Low levels of the attractive Hellmann potential, bounded by tangent power laws

In the continuum in three dimensions, H = −½∇² + V(r) in atomic units, with V(r) = −(1 + e^(−5r))/r. A level (n,ℓ) has n radial nodes and angular momentum ℓ. Bound (0,0), (0,1), (1,0), (0,2), (2,0), (2,1) and (3,0), with errors relative to each level's binding energy.

Bounds are rounded outwards (lower ones down, upper ones up). Errors and gaps come from the printed numbers.

Here V′ = 1/r² + (1 + 5r)e^(−5r)/r² is positive, and V″ = −2/r³ − (2 + 10r + 25r²)e^(−5r)/r³. If V is a convex function of h(r), each tangent c + a h lies below V and bounds every level from below, by min–max. Concavity gives upper bounds. Any contact radius t is valid. The tables round the best t, and give the tangent's a and c, the level in the potential a h, and the bound that results. Errors are measured from the middle of the node count's intervals, in the last table.

For h = −1/r, rV″ + 2V′ = −25e^(−5r) is negative, so V is concave in h. Then a = 1 + (1 + 5t)e^(−5t) and c = 5e^(−5t). The Coulomb levels give E ≤ c − 0.5a²/N², with N = n + ℓ + 1. This is best where t³V′ = t + (t + 5t²)e^(−5t) equals N².
level | N | t | a | c | level of a h | upper | error
(0,0) | 1 | 0.95 | 1.04975 | 0.0433 | −0.5510 | −0.507 | 17%
(0,1) | 2 | 4 | 1.00000 | 1×10⁻⁸ | −0.125000 | −0.12499 | 0.17%
(1,0) | 2 | 4 | 1.000 | 1×10⁻⁸ | −0.1250 | −0.124 | 9.8%
(0,2) | 3 | 9 | 1.0000000 | 1×10⁻¹⁹ | −0.055555556 | −0.05555555 | 0.00055%
(2,0) | 3 | 9 | 1.000 | 1×10⁻¹⁹ | −0.05556 | −0.0555 | 6.1%
(2,1) | 4 | 16 | 1.00000 | 9×10⁻³⁵ | −0.0312500 | −0.031249 | 0.10%
(3,0) | 4 | 16 | 1.000 | 9×10⁻³⁵ | −0.03125 | −0.0312 | 4.7%

For h = −1/r^(3/2), rV″ + 5V′/2 = 0.5/r² + (0.5/r² + 2.5/r − 25)e^(−5r) is positive, so V is convex in h. Then a = 2√t/3 + 2√t (1 + 5t)e^(−5t)/3 and c = (10t − 1)e^(−5t)/(3t) − 1/(3t). By scaling, E ≥ c + 0.5ε(2a)⁴, where ε is a node-count bound for −∇² − 1/r^(3/2).
level | ε | t | a | c | level of a h | lower | error
(0,0) | −0.29863 | 0.58 | 0.61667 | −0.4229 | −0.3455 | −0.769 | 25%
(0,1) | −0.0026538 | 3.4 | 1.2293 | −0.0980 | −0.0485 | −0.147 | 17%
(1,0) | −0.011156 | 2.1 | 0.9664 | −0.1586 | −0.0778 | −0.237 | 72%
(0,2) | −0.00019705 | 8.1 | 1.8974 | −0.04115 | −0.02043 | −0.0616 | 11%
(2,0) | −0.0014003 | 4.2 | 1.36626 | −0.07937 | −0.03903 | −0.1184 | 100%
(2,1) | −0.00011355 | 9.8 | 2.087 | −0.03401 | −0.01723 | −0.0513 | 64%
(3,0) | −0.00030303 | 7 | 1.7638 | −0.04762 | −0.02346 | −0.0711 | 117%

From below, V ≥ −2/r gives E ≥ −2/N²: −2.00 for (0,0), −0.500 for (0,1), −0.500 for (1,0), −0.223 for (0,2), −0.223 for (2,0), −0.1250 for (2,1) and −0.1250 for (3,0).

A validated node count gives the true levels. They are shown with the gap between the best bounds above, the uncertified mean radius, and the local power 1 + rV″/V′ there:
level | E between | envelope gap | ⟨r⟩ | power
(0,0) | −0.6145 and −0.6144 | 43% | 1.24 | −1.08
(0,1) | −0.125200 and −0.125199 | 18% | 4.99 | −1.00
(1,0) | −0.1375 and −0.1374 | 82% | 5.47 | −1.00
(0,2) | −0.05555586 and −0.05555585 | 11% | 10.5 | −1.00
(2,0) | −0.05912 and −0.05911 | 106% | 12.7 | −1.00
(2,1) | −0.0312805 and −0.0312804 | 64% | 23.0 | −1.00
(3,0) | −0.03273 and −0.03272 | 122% | 22.9 | −1.00

Of the six steps between these levels in order of energy, the envelopes prove (0,0) < (1,0) and (0,1) < (2,0). Concavity in −1/r itself (Baumgartner–Grosse–Martin) puts (1,0) below (0,1) and (3,0) below (2,1), in fact by 0.012 and 0.0014.